Quantum Max Cut on a tree with 6 vertices, with weights

On 6 qubits, hᵢⱼ = (1 − SWAPᵢⱼ)/2 projects on a singlet. Bound the top eigenvalue λ of Σ w hᵢⱼ over the 5 edges:
w = 3 on 2–3
w = 2 on 1–2, 3–4, 3–5, 3–6

Bounds are rounded outwards (lower ones down, upper ones up). Percentages come from the printed bounds, and the share of λ that the matching achieves is rounded down.

Any state's score bounds λ from below. A maximum cut, {1,3} | {2,4,5,6}, takes every edge, and scores 11/2 as a product state. Singlets on the matching 1–2, 3–4 leave 1/4 on the other edges, and score 4 + 7/4 = 5.75.

From above, a star of d edges has Σh ≤ (d+1)/2, so the positive parts of 2⟨h⟩ − 1 form a fractional matching. Its dual, yᵢ + yⱼ ≥ w with y = 2 on {3} and 1 on {1,2} (0 elsewhere), gives λ ≤ (11 + 4)/2 = 7.5.

Squares of Hermitian operators are nonnegative, and expand by h² = h and {hᵢⱼ, hᵢₖ} = (hᵢⱼ + hᵢₖ − hⱼₖ)/2.
  (9 − 7h₁₂ − 5h₂₃)² = 81 − 59.5h₁₂ − 47.5h₂₃ − 17.5h₁₃, weight 9
  (7 − 2h₂₃ − 3(h₃₄ + h₃₅ + h₃₆))² = 49 − 15h₂₃ − 21(h₃₄ + h₃₅ + h₃₆) − 3(h₂₄ + h₂₅ + h₂₆) − 4.5(h₄₅ + h₄₆ + h₅₆), weight 26
The weighted sum is ≥ 0, with constant 9×81 + 26×49 = 2003. Dropping non-edges, each coefficient of −h should reach 273w:
  1–2: 9×59.5 = 535.5, short by 10.5
  2–3: 9×47.5 + 26×15 = 817.5, short by 1.5
  3–4, 3–5, 3–6: 26×21 = 546
Since h ≤ 1, λ ≤ (2003 + 12)/273 < 7.3810.

Diagonalization certifies 7.20440 ≤ λ ≤ 7.20441. Measured from the lower end, the stars are 4.1% off and these squares 2.5%. At level k of a hierarchy, a semidefinite program finds the best sum of squares of degree-k polynomials in Paulis or swaps:
  Pauli level 1 (7 moments): λ ≤ 11.0001, 53% off
  swap level 1 (19 moments): λ ≤ 7.2230, 0.26% off
  Pauli level 2 (19 moments): λ ≤ 7.2100, 0.078% off
  swap level 2 (23 moments): λ ≤ 7.20441, <0.001% off

Uncertified ⟨h⟩ at swap level 1 (in brackets, the top eigenstate), for one edge of each symmetry class: 0.88 (0.88) on 1–2, 0.57 (0.57) on 2–3, 0.62 (0.63) on 3–4.

Total spin 3 scores 0. For each lower total spin S, the top eigenvalue, and its bound from swap level 1 with ⟨hS²⟩ = S(S+1)⟨h⟩ imposed:
  S = 2, irrep [5,1], dimension 6 − 1 = 5: x/2 ≈ 5.838, where x³ − 18x² + 80x − 72 = 0; bound 5.839
  S = 1, irrep [4,2], dimension 15 − 6 = 9: x/2 ≈ 7.204, where x³ − 26x² + 192x − 360 = 0; bound 7.205
  S = 0, irrep [3,3], dimension 20 − 15 = 5: x/2 ≈ 6.303, where x² − 18x + 68 = 0; bound 6.303
Only S = 1 has a bound reaching λ.

By the printed squares alone, the matching achieves 5.75/7.3810 ≥ 77.9% of λ.